Bounds on the lowest ²Σ⁺ and ⁴Σ⁺ levels of Li₃He⁸⁺ (line with spacings R, 2R/3 and R, R = 1 bohr)

Three electrons move in the continuum around fixed nuclei: Li(1), Li(2), He and Li(3) lie on a line in that order, with spacings R, 2R/3 and R, where R = 1. In atomic units Ĥ = h₁ + h₂ + h₃ + 1/r₁₂ + 1/r₁₃ + 1/r₂₃, with h = −∇²/2 − 3/r_Li(1) − 3/r_Li(2) − 2/r_He − 3/r_Li(3). Energies omit the nuclear repulsion, 6/0.667 + 6/1 + 9/1 + 6/1.667 + 9/1.667 + 9/2.667 ≈ 36.37. The point group is C∞v, of whose rotations about the z axis only multiples of 45° are used to sort the states. In each of the sectors ²Σ⁺ (totally symmetric) and ⁴Σ⁺, the levels are E₀ ≤ E₁ ≤ …, with each multiplet counted once. Enclose E₀.

Bounds are rounded outwards (lower ones and ρ down, upper ones up). Percentage gaps come from the printed numbers.

The simplest bound unites the centres. With the hydrogen-like g_A = −∇²/2 − 11/r_A, h = (3/11)g_Li(1) + (3/11)g_Li(2) + (2/11)g_He + (3/11)g_Li(3), so dropping the repulsion and filling each g's shells gives at least −136.125 for doublets (1s² 2s) and −90.75 for quartets (1s 2s 2p). The states of h below −2.92 are counted by the eigenvalues above 1 of its Birman–Schwinger kernel. Expanding that in 2024 Sturmians, with a bound on the rest, shows that eigenvalue number 27 is at most 0.973, so there are only 26: 10×σ + 5×π + 2×δ + φ. Gaussian orbitals |i⟩ approximate those, and 3×π + 3×σ more allow for correlation. Bounds on their residuals prove h ≥ Σ eᵢ|i⟩⟨i| − 2.92(1 − P), where P projects on all 35. These are the main ones used below, with their radius about the centre of charge, their mean inverse distance from each kind of centre (which shows where they sit) and their e:

orbital | √⟨r²⟩ | ⟨1/r_Li(1)⟩ | ⟨1/r_Li(2)⟩ | ⟨1/r_He⟩ | ⟨1/r_Li(3)⟩ | e
1σ | 0.614 | 1.00 | 2.90 | 1.78 | 0.68 | −12.504
2σ | 1.18 | 1.50 | 1.05 | 1.36 | 1.42 | −10.118
3σ | 1.33 | 1.74 | 1.07 | 0.92 | 1.68 | −9.345
4σ | 1.14 | 1.02 | 1.50 | 1.75 | 1.45 | −7.393
1π | 1.1 | 0.76 | 1.19 | 1.09 | 0.64 | −6.804
5σ | 1.4 | 0.74 | 0.98 | 0.92 | 0.57 | −5.525
1δ | 1.6 | 0.57 | 0.74 | 0.72 | 0.54 | −4.383
1φ | 2.2 | 0.44 | 0.51 | 0.51 | 0.43 | −2.993

Without repulsion a configuration has its bare energy, the sum of its e. Bazley's projection restores part of the repulsion: by Cauchy–Schwarz, 1/r₁₂ is at least the operator that is (Q r₁₂ Q)⁻¹ on a set Q of orbital pairs and 0 elsewhere. One use of it is to split Ĥ into pairs, as half the sum of hᵢ + hⱼ + 2/rᵢⱼ. Each term is then above −21.063 (³Σ⁺) as a triplet and −22.016 (¹Σ⁺) as a singlet. That gives (3/4)(−21.063 − 22.016) ≥ −32.310 for doublets, which have on average 3/2 pairs of each kind, and (3/2)(−21.063) ≥ −31.595 for quartets, whose three pairs are all triplets. With the three projected repulsions kept together, a state with an electron outside P is only known to lie above the other two electrons' bound plus that electron's −2.92. That is a ceiling on the bounds, at −23.413 − 2.92 = −26.333 for doublets and −21.814 − 2.92 = −24.734 for quartets. With all pairs in Q, the sectors with the lowest bounds are:

sector | lowest configuration | bare | configurations | E₀ ≥
²Σ⁺ | (1σ)² 2σ | −12.504 − 12.504 − 10.118 = −35.126 | 1787 | −31.867
²Π | (1σ)² 1π | −12.504 − 12.504 − 6.804 = −31.812 | 2492 | −28.368
²Δ | (1σ)² 1δ | −12.504 − 12.504 − 4.383 = −29.391 | 1725 | −26.532
²Φ | (1σ)² 1φ | −12.504 − 12.504 − 2.993 = −28.001 | 1078 | ceiling
⁴Σ⁺ | 1σ 2σ 3σ | −12.504 − 10.118 − 9.345 = −31.967 | 735 | −29.842
⁴Π | 1σ 2σ 1π | −12.504 − 10.118 − 6.804 = −29.426 | 1152 | −26.989
⁴Δ | 1σ 2σ 1δ | −12.504 − 10.118 − 4.383 = −27.005 | 788 | −25.012
⁴Σ⁻ | 1σ (1π)² | −12.504 − 6.804 − 6.804 = −26.112 | 592 | ceiling
⁴Φ | 1σ 2σ 1φ | −12.504 − 10.118 − 2.993 = −25.615 | 480 | ceiling

The next bare energies in ²Σ⁺ are (1σ)² 3σ at −34.353, 1σ (2σ)² at −32.740 and (1σ)² 4σ at −32.401. The next bare energies in ⁴Σ⁺ are 1σ 2σ 4σ at −30.015, 1σ 3σ 4σ at −29.242 and 1σ 2σ 5σ at −28.147. With Q limited to pairs of the lowest orbitals (46 s in all), the ceiling and the first two levels' bounds are:

orbitals | ²Σ⁺ ceiling | E₀ ≥ | E₁ ≥ | ⁴Σ⁺ ceiling | E₀ ≥ | E₁ ≥
2 | −26.546 | −32.972 | −32.183 | −24.808 | −31.234 | −29.282
3 | −26.498 | −32.120 | −31.391 | −24.782 | −29.995 | −29.256
4 | −26.462 | −32.029 | −31.314 | −24.753 | −29.904 | −27.670
7 | −26.429 | −31.995 | −31.277 | −24.751 | −29.902 | −27.663
12 | −26.427 | −31.982 | −31.267 | −24.747 | −29.894 | −27.652
18 | −26.408 | −31.958 | −31.217 | −24.743 | −29.871 | −27.604
26 | −26.402 | −31.948 | −31.203 | −24.741 | −29.864 | −27.579
31 | −26.367 | −31.908 | −31.145 | −24.736 | −29.849 | −27.545
35 | −26.333 | −31.867 | −31.105 | −24.734 | −29.842 | −27.515

For a normalized ψ of K symmetrized correlated Gaussians, λ = ⟨Ĥ⟩ is an upper bound and r = (Ĥ − λ)ψ is the residual. If λ < ρ ≤ E₁, then (Ĥ − E₀)(Ĥ − ρ) ≥ 0, which gives Temple's E₀ ≥ λ − ‖r‖²/(ρ − λ). Even with half its kinetic energy, h is certified to stay above −19. So with T the electrons' kinetic energy and any s > 0, Ĥ + c ≥ (T + s)/2 for c = 57 + s/2. Dividing the product by Ĥ + c discounts the residual's short wavelengths, and gives the weighted bound E₀ ≥ λ − μ(ρ + c)/(ρ − λ) for a certified μ ≥ 2⟨r|(T + s)⁻¹|r⟩. Both norms are rounded up far enough to cover the rounding of λ.

²Σ⁺ has ρ = −31.11, s = 10 and c = 62:

K | λ | ‖r‖² | μ | Temple's bound | weighted bound | seconds
4 | −30.823 | 66.8 | 0.971 | no bound | no bound | 0.5
8 | −31.185 | 51.1 | 0.534 | −712.6 | −251.122 | 1
16 | −31.417 | 45.1 | 0.336 | −178.4 | −65.225 | 2.0
32 | −31.581 | 35.4 | 0.197 | −106.8 | −44.502 | 4.9
64 | −31.660 | 24.6 | 0.0853 | −76.4 | −36.451 | 14
128 | −31.691 | 15.3 | 0.0264 | −58.1 | −33.095 | 55
256 | −31.700 | 8.18 | 0.00715 | −45.6 | −32.075 | 200

In the last row ρ − λ = 0.590, so the weighted bound subtracts 0.00715·30.89/0.590 ≤ 0.375.

⁴Σ⁺ has ρ = −27.515, s = 10 and c = 62:

K | λ | ‖r‖² | μ | Temple's bound | weighted bound | seconds
4 | −29.083 | 72.7 | 0.902 | −75.5 | −48.921 | 0.4
8 | −29.392 | 52.9 | 0.449 | −57.6 | −37.642 | 0.8
16 | −29.636 | 43.1 | 0.244 | −50.0 | −33.604 | 1.9
32 | −29.735 | 29.6 | 0.0909 | −43.1 | −31.148 | 4.8
64 | −29.770 | 16.1 | 0.0280 | −36.91 | −30.199 | 16
128 | −29.781 | 8.96 | 0.00747 | −33.74 | −29.895 | 53
256 | −29.7839 | 4.82 | 0.00152 | −31.91 | −29.8071 | 220

In the last row ρ − λ = 2.2689, so the weighted bound subtracts 0.00152·34.485/2.2689 ≤ 0.0232.

Here are the lower bounds together. In brackets is each one's gap to the best upper bound, relative to the ionization energy (the ion's ground energy, from a separate trial function, less this level's upper bound: −23.281 + 31.700 = 8.419 for ²Σ⁺) and the mean electron repulsion (2.099 for ⁴Σ⁺).

method | ²Σ⁺ | ⁴Σ⁺
united centres | −136.125 (1240%) | −90.75 (2905%)
bare | −35.126 (41%) | −31.967 (104%)
pairs | −32.310 (7.2%) | −31.595 (86%)
Bazley, 35 orbitals | −31.867 (2.0%) | −29.842 (2.8%)
Temple | −45.6 (165%) | −31.91 (101%)
weighted | −32.075 (4.5%) | −29.8071 (1.1%)
E₀ ∈ | [−31.867, −31.700] | [−29.8071, −29.7839]

⁴Σ⁺ − ²Σ⁺ is in [1.8929, 2.0831], and the first row whose bound on ⁴Σ⁺ proves that order is "pairs". Adding 36.375 for the centres puts ²Σ⁺ above 4.508, at least 18.008 above separated ground-state Li²⁺ + Li²⁺ + Li²⁺ + He²⁺ (−9/2 − 9/2 − 9/2 = −13.5). Adding 36.375 for the centres puts ⁴Σ⁺ above 6.567, at least 20.067 above separated ground-state Li²⁺ + Li²⁺ + Li²⁺ + He²⁺. The lowest doublet is ²Σ⁺, as the same methods give ²Π ≥ −28.368, ²Δ ≥ −26.532 and at least −26.333 in every other sector. The lowest quartet is ⁴Σ⁺, as the same methods give ⁴Π ≥ −26.989, ⁴Δ ≥ −25.012 and at least −24.734 in every other sector. The last trial functions have these means, which are not bounds (Σ runs over the electrons or their pairs, and equivalent centres are averaged):

state | kinetic energy | r₁₂ | Σ1/rᵢⱼ | Σ1/r_Li(1) | Σ1/r_Li(2) | Σ1/r_He | Σ1/r_Li(3)
²Σ⁺ | 12.712 | 1.33 | 3.071 | 3.306 | 6.034 | 4.530 | 3.468
⁴Σ⁺ | 15.025 | 1.72 | 2.099 | 4.287 | 4.831 | 3.877 | 3.934